Local energies for hard-core bosons on a graph of six sites and nine bonds

The bonds ⟨ij⟩ are 1–2, 2–3, 2–4, 2–5, 3–4, 3–5, 4–5, 4–6, 5–6. N bosons, at most one to a site, have H = Σ [V nᵢnⱼ − t(bᵢ†bⱼ + bⱼ†bᵢ)]. Enclose the lowest eigenvalue E₀ for
  (a) N = 3; t = 3; V = −2
  (b) N = 3; t = 3 on 1–2, 2–4, 2–5, 2 on 2–3, 4–6, 5–6 and 1 elsewhere; V = −1 on 4–5, 8 on 1–2, 2–3, 2–4, 2–5 and 4 elsewhere

Bounds are rounded outwards (lower ones down, upper ones up). Percentages come from the rounded numbers as printed.

(a) No off-diagonal element is positive, so by Perron–Frobenius some ground state is nonnegative and has every symmetry. Up to the site permutation (4 5), the amplitudes (with their weights) are ψ₁ on 111000 (1), ψ₂ on 110100 (2), ψ₃ on 110001 (1), ψ₄ on 101100 (2), ψ₅ on 101001 (1), ψ₆ on 100110 (1), ψ₇ on 100101 (2), ψ₈ on 011100 (2), ψ₉ on 011001 (1), ψ₁₀ on 010110 (1), ψ₁₁ on 010101 (2), ψ₁₂ on 001110 (1), ψ₁₃ on 001101 (2), ψ₁₄ on 000111 (1). The weight w counts the configurations that share an amplitude. H is symmetric for the squared norm Σ wψ², and ⟨H⟩ = Σ wψ(Hψ)/Σ wψ². On the amplitudes, H acts as
  (Hψ)₁ = −4ψ₁ − 6ψ₂ − 6ψ₄
  (Hψ)₂ = −3ψ₁ − 7ψ₂ − 3ψ₃ − 3ψ₄ − 3ψ₆
  (Hψ)₃ = −6ψ₂ − 2ψ₃ − 3ψ₅ − 6ψ₇
  (Hψ)₄ = −3ψ₁ − 3ψ₂ − 5ψ₄ − 3ψ₅ − 3ψ₆ − 3ψ₈
  (Hψ)₅ = −3ψ₃ − 6ψ₄ − 6ψ₇ − 3ψ₉
  (Hψ)₆ = −6ψ₂ − 6ψ₄ − 2ψ₆ − 6ψ₇ − 3ψ₁₀
  (Hψ)₇ = −3ψ₃ − 3ψ₅ − 3ψ₆ − 5ψ₇ − 3ψ₁₁
  (Hψ)₈ = −3ψ₄ − 9ψ₈ − 3ψ₉ − 3ψ₁₀ − 3ψ₁₂
  (Hψ)₉ = −3ψ₅ − 6ψ₈ − 2ψ₉ − 6ψ₁₁ − 6ψ₁₃
  (Hψ)₁₀ = −3ψ₆ − 6ψ₈ − 6ψ₁₀ − 6ψ₁₁ − 3ψ₁₂
  (Hψ)₁₁ = −3ψ₇ − 3ψ₉ − 3ψ₁₀ − 7ψ₁₁ − 3ψ₁₃ − 3ψ₁₄
  (Hψ)₁₂ = −6ψ₈ − 3ψ₁₀ − 6ψ₁₂ − 6ψ₁₃
  (Hψ)₁₃ = −3ψ₉ − 3ψ₁₁ − 3ψ₁₂ − 7ψ₁₃ − 3ψ₁₄
  (Hψ)₁₄ = −6ψ₁₁ − 6ψ₁₃ − 6ψ₁₄
The row sums are −16, −19, −17, −20, −18, −23, −17, −21, −23, −24, −22, −21, −19, −18, so E₀ ≥ −24 (Gershgorin).

For any positive ψ, the lowest level is a weighted average of the entry-by-entry ratios Hψ/ψ, as the overlap of ψ with that nonnegative ground state shows. So the least ratio is a lower bound (Barta), while ⟨H⟩ is an upper bound. ψ = (3, 4, 4, 4, 4, 5, 4, 5, 5, 6, 5, 5, 4, 4) gives Hψ = (−60, −76, −68, −83, −75, −100, −74, −105, −106, −126, −104, −102, −85, −78), with ratios −20, −19, −17, −20.75, −18.75, −20, −18.5, −21, −21.2, −21, −20.8, −20.4, −21.25, −19.5. The least gives E₀ ≥ −85/4 = −21.25, and ⟨H⟩ = (−180 − 608 − 272 − 664 − 300 − 500 − 592 − 1050 − 530 − 756 − 1040 − 510 − 680 − 312)/(9 + 32 + 16 + 32 + 16 + 25 + 32 + 50 + 25 + 36 + 50 + 25 + 32 + 16) = −3997/198 ≤ −20.1868.

ψ = (8, 9, 8, 11, 10, 13, 9, 17, 17, 20, 16, 17, 14, 13) gives Hψ = (−152, −183, −154, −226, −195, −260, −186, −348, −346, −408, −331, −348, −287, −258), with ratios of about −19, −20.33, −19.25, −20.55, −19.5, −20, −20.67, −20.47, −20.35, −20.4, −20.69, −20.47, −20.5, −19.85. The least gives E₀ ≥ −331/16 = −20.6875, and ⟨H⟩ = (−1216 − 3294 − 1232 − 4972 − 1950 − 3380 − 3348 − 11832 − 5882 − 8160 − 10592 − 5916 − 8036 − 3354)/(64 + 162 + 64 + 242 + 100 + 169 + 162 + 578 + 289 + 400 + 512 + 289 + 392 + 169) ≤ −20.3685.

Hence −20.6875 ≤ E₀ ≤ −20.3685, a gap of 2.2% of the trial energy's depth below the best unsymmetrized configuration (at −6). Numerically (uncertified) E₀ ≈ −20.3788, so the lower bound has 97% of the slack.

(b) Now
  (Hψ)₁ = 16ψ₁ − 2ψ₂ − 6ψ₄
  (Hψ)₂ = −ψ₁ + 15ψ₂ − 2ψ₃ − 2ψ₄ − 3ψ₆
  (Hψ)₃ = −4ψ₂ + 8ψ₃ − 2ψ₅ − 6ψ₇
  (Hψ)₄ = −3ψ₁ − 2ψ₂ + 3ψ₄ − 2ψ₅ − ψ₆ − 3ψ₈
  (Hψ)₅ = −2ψ₃ − 4ψ₄ − 2ψ₇ − 3ψ₉
  (Hψ)₆ = −6ψ₂ − 2ψ₄ − ψ₆ − 4ψ₇ − 3ψ₁₀
  (Hψ)₇ = −3ψ₃ − ψ₅ − 2ψ₆ + 3ψ₇ − 3ψ₁₁
  (Hψ)₈ = −3ψ₄ + 19ψ₈ − 2ψ₉ − ψ₁₀ − 3ψ₁₂
  (Hψ)₉ = −3ψ₅ − 4ψ₈ + 8ψ₉ − 2ψ₁₁ − 6ψ₁₃
  (Hψ)₁₀ = −3ψ₆ − 2ψ₈ + 15ψ₁₀ − 4ψ₁₁ − 2ψ₁₂
  (Hψ)₁₁ = −3ψ₇ − ψ₉ − 2ψ₁₀ + 11ψ₁₁ − 2ψ₁₃ − 3ψ₁₄
  (Hψ)₁₂ = −6ψ₈ − 2ψ₁₀ + 7ψ₁₂ − 4ψ₁₃
  (Hψ)₁₃ = −3ψ₉ − 2ψ₁₁ − 2ψ₁₂ + 7ψ₁₃ − ψ₁₄
  (Hψ)₁₄ = −6ψ₁₁ − 2ψ₁₃ + 7ψ₁₄
The row sums are 8, 7, −4, −8, −11, −16, −6, 10, −7, 4, 0, −5, −1, −1, so E₀ ≥ −16.

ψ = (1, 1, 2, 2, 4, 4, 3, 1, 2, 1, 1, 1, 1, 1) gives Hψ = (2, −6, −14, −14, −24, −29, −12, 5, −8, −5, −7, −5, −4, −1), with ratios 2, −6, −7, −7, −6, −7.25, −4, 5, −4, −5, −7, −5, −4, −1. The least gives E₀ ≥ −29/4 = −7.25, and ⟨H⟩ = (2 − 12 − 28 − 56 − 96 − 116 − 72 + 10 − 16 − 5 − 14 − 5 − 8 − 1)/(1 + 2 + 4 + 8 + 16 + 16 + 18 + 2 + 4 + 1 + 2 + 1 + 2 + 1) = −139/26 ≤ −5.3461.

ψ = (3, 5, 8, 8, 14, 20, 10, 2, 6, 5, 4, 3, 3, 3) gives Hψ = (−10, −20, −44, −49, −86, −121, −60, −12, −28, −11, −17, −13, −14, −9), with ratios of about −3.33, −4, −5.5, −6.125, −6.14, −6.05, −6, −6, −4.67, −2.2, −4.25, −4.33, −4.67, −3. The least gives E₀ ≥ −43/7 ≥ −6.1429, and ⟨H⟩ = (−30 − 200 − 352 − 784 − 1204 − 2420 − 1200 − 48 − 168 − 55 − 136 − 39 − 84 − 27)/(9 + 50 + 64 + 128 + 196 + 400 + 200 + 8 + 36 + 25 + 32 + 9 + 18 + 9) = −6747/1184 ≤ −5.6984.

Hence −6.1429 ≤ E₀ ≤ −5.6984, a gap of 9.5% of the trial energy's depth below the best unsymmetrized configuration (at −1). Numerically E₀ ≈ −5.7570, so the lower bound has 87% of the slack.